Certifying the spin gap of a C₁₀H₁₀ non-Kekulé diradical with one pentagon in the Pariser–Parr–Pople model

The molecule is C₁₀H₁₀, with the SMILES [CH2]C(=C)C1=C([CH2])C=CC1=C. Its 10 carbons, numbered in that order, have one π orbital each, and the 10 bonds are 1–2–3, 4–5–6, 7–8–9–10, 2–4, 4–9 and 5–7. The Hamiltonian is H = −t Σ hᵢⱼ + U Σ nᵢ↑nᵢ↓ + Σ Vᵢⱼ(nᵢ − 1)(nⱼ − 1), where hᵢⱼ = Σσ (c†ᵢσ cⱼσ + h.c.) hops along a bond. Here t = 2.4 eV and U = 11.13 eV. The geometry is idealized as flat, with bonds of 1.4 Å, regular rings, radial bonds from the rings and 120° angles in the chains; 1–2–4–5 is trans. The last sum has each pair of atoms once. At r Å apart, Vᵢⱼ is the Mataga–Nishimoto form U/(1 + Ur/14.4) rounded to 0.01 eV, which at the shortest distances gives 5.35 eV at 1.40 Å, 4.05 eV at 2.265 Å and 3.87 eV at 2.425 Å.

For 10 π electrons in this finite lattice model, E(S) is the lowest energy with total spin S. Which spin lies lowest, and by how much?

Bounds are rounded outwards (lower ones down, upper ones up). Gaps and ratios come from the rounded numbers.

The Hückel levels are −5.644, −3.727, −2.993, −1.546, 0 (twice), 1.068, 3.260, 4.325 and 5.257 eV, so 10 free electrons leave an open shell, with two in the two orbitals at 0 eV. That level is spanned by |1⟩ − |3⟩ and |1⟩ − |4⟩ + |6⟩ + |10⟩. The odd ring on atoms 4, 5, 7, 8 and 9 puts the graph outside Lieb's theorem. The table has the first four of the six possible spins.

S | multiplets | free electrons | E(S) ≤ (Lanczos vector)
0 | 19,404 | −27.82 | −16.428
1 | 29,700 | −27.82 | −16.864
2 | 12,375 | −25.21 | −15.476
3 | 1,925 | −18.95 | −11.042

The trial states suggest Δ = E(0) − E(1) ≈ 0.436 eV, but a positive lower bound on Δ needs a lower bound on E(0) above −16.864 eV. We minimize ⟨H⟩ over moments for which ⟨A†B⟩ is a positive semidefinite matrix, and verify the dual solution in interval arithmetic. The sector enters as ⟨A†Z⟩ = 0 for Z = Σnᵢ − 10 and the total Sᶻ − S and S⁺, which annihilate a multiplet's top state. Moments are averaged over the symmetry (1↔3, 5↔9, 6↔10, 7↔8). Rung 0 draws A and B from 1, cᵢσ, nᵢ, nᵢ↑nᵢ↓, cᵢ↑cᵢ↓ and the spins Sᵢ, and each later rung adds a family, all together with adjoints, spin-rotated images and i ↔ j.

rung | added | moments | seconds | E(0) ≥ | E(1) ≥ | Δ ≥ | Δ ≤
0 | – | 183 and 331 | 0.4 | −27.751 | −27.750 | −10.887 | 11.322
1 | nᵢ↓cᵢ↑ on the 10 atoms | 254 and 473 | 0.5 | −20.011 | −19.515 | −3.147 | 3.087
2 | c†ᵢσ cⱼσ′ and cᵢσ cⱼσ′ on the 10 bonds | 541 and 1227 | 3.6 | −18.656 | −18.285 | −1.792 | 1.857
3 | Sᶻᵢcⱼ↑ + S⁻ᵢcⱼ↓ on the 10 bonds | 767 and 1679 | 6.2 | −17.696 | −17.598 | −0.832 | 1.170
4 | nᵢcⱼ↑ on the 10 bonds | 1123 and 2405 | 16 | −17.514 | −17.442 | −0.650 | 1.014
5 | c†ⱼ↓cᵢ↑cᵢ↓ on the 10 bonds | 1603 and 3365 | 35 | −17.418 | −17.354 | −0.554 | 0.926

No rung proves Δ > 0: the last leaves 0.990 eV between the bounds on E(0), which is 2.3 times the expected gap. The differences of each rung's two lower bounds, −0.496, −0.371, −0.098, −0.072 and −0.064 eV from rung 1 on, are only estimates, and rungs 1, 2, 3, 4 and 5 have the sign opposite to the trial states'.

Fixing Sᶻ = 0 alone could never prove this order, since the triplet has such a component too. At rung 3 the bound with no condition on the spin is −17.821 eV, against −17.696 eV for S = 0.

Some uncertified moments at rung 5, beside the symmetry-averaged trial states', are:

moment | S = 0, optimum | S = 0, trial | S = 1, optimum | S = 1, trial
⟨Sᶻ₁⟩ | 0.000 | 0.000 | 0.321 | 0.346
⟨Sᶻ₂⟩ | 0.000 | 0.000 | −0.092 | −0.115
⟨Sᶻ₄⟩ | 0.000 | 0.000 | 0.177 | 0.228
⟨Sᶻ₅⟩ | 0.000 | 0.000 | −0.039 | −0.066
⟨Sᶻ₆⟩ | 0.000 | 0.000 | 0.163 | 0.170
⟨Sᶻ₇⟩ | 0.000 | 0.000 | 0.012 | −0.007
⟨h₁₂⟩ | 1.094 | 1.214 | 1.095 | 1.108
⟨h₂₄⟩ | 0.861 | 0.438 | 0.856 | 0.818
⟨h₄₅⟩ | 0.922 | 0.987 | 0.883 | 0.838
⟨h₅₆⟩ | 1.241 | 1.250 | 1.266 | 1.367
⟨h₅₇⟩ | 0.829 | 0.662 | 0.827 | 0.700
⟨h₇₈⟩ | 1.411 | 1.538 | 1.391 | 1.506
electrons per orbital at −2.993 | 1.862 | 1.804 | 1.858 | 1.839
electrons per orbital at −1.546 | 1.768 | 1.825 | 1.716 | 1.787
electrons per orbital at 0.000 | 0.997 | 0.997 | 1.002 | 1.001
electrons per orbital at 1.068 | 0.267 | 0.255 | 0.310 | 0.254

For the plain Hubbard model on the same graph, in units of t, the first rungs give these lower bounds on Δ.

model | E(1) ≤ | E(0) ≤ | difference | rung 1 | rung 2 | rung 3 | rung 4
Hubbard, U = 1t | −9.496 | −9.389 | 0.107 | −0.311 | −0.273 | −0.102 | −0.087
Hubbard, U = 2t | −7.777 | −7.616 | 0.161 | −0.642 | −0.540 | −0.203 | −0.176
Hubbard, U = 4t | −5.365 | −5.185 | 0.180 | −1.072 | −0.860 | −0.314 | −0.272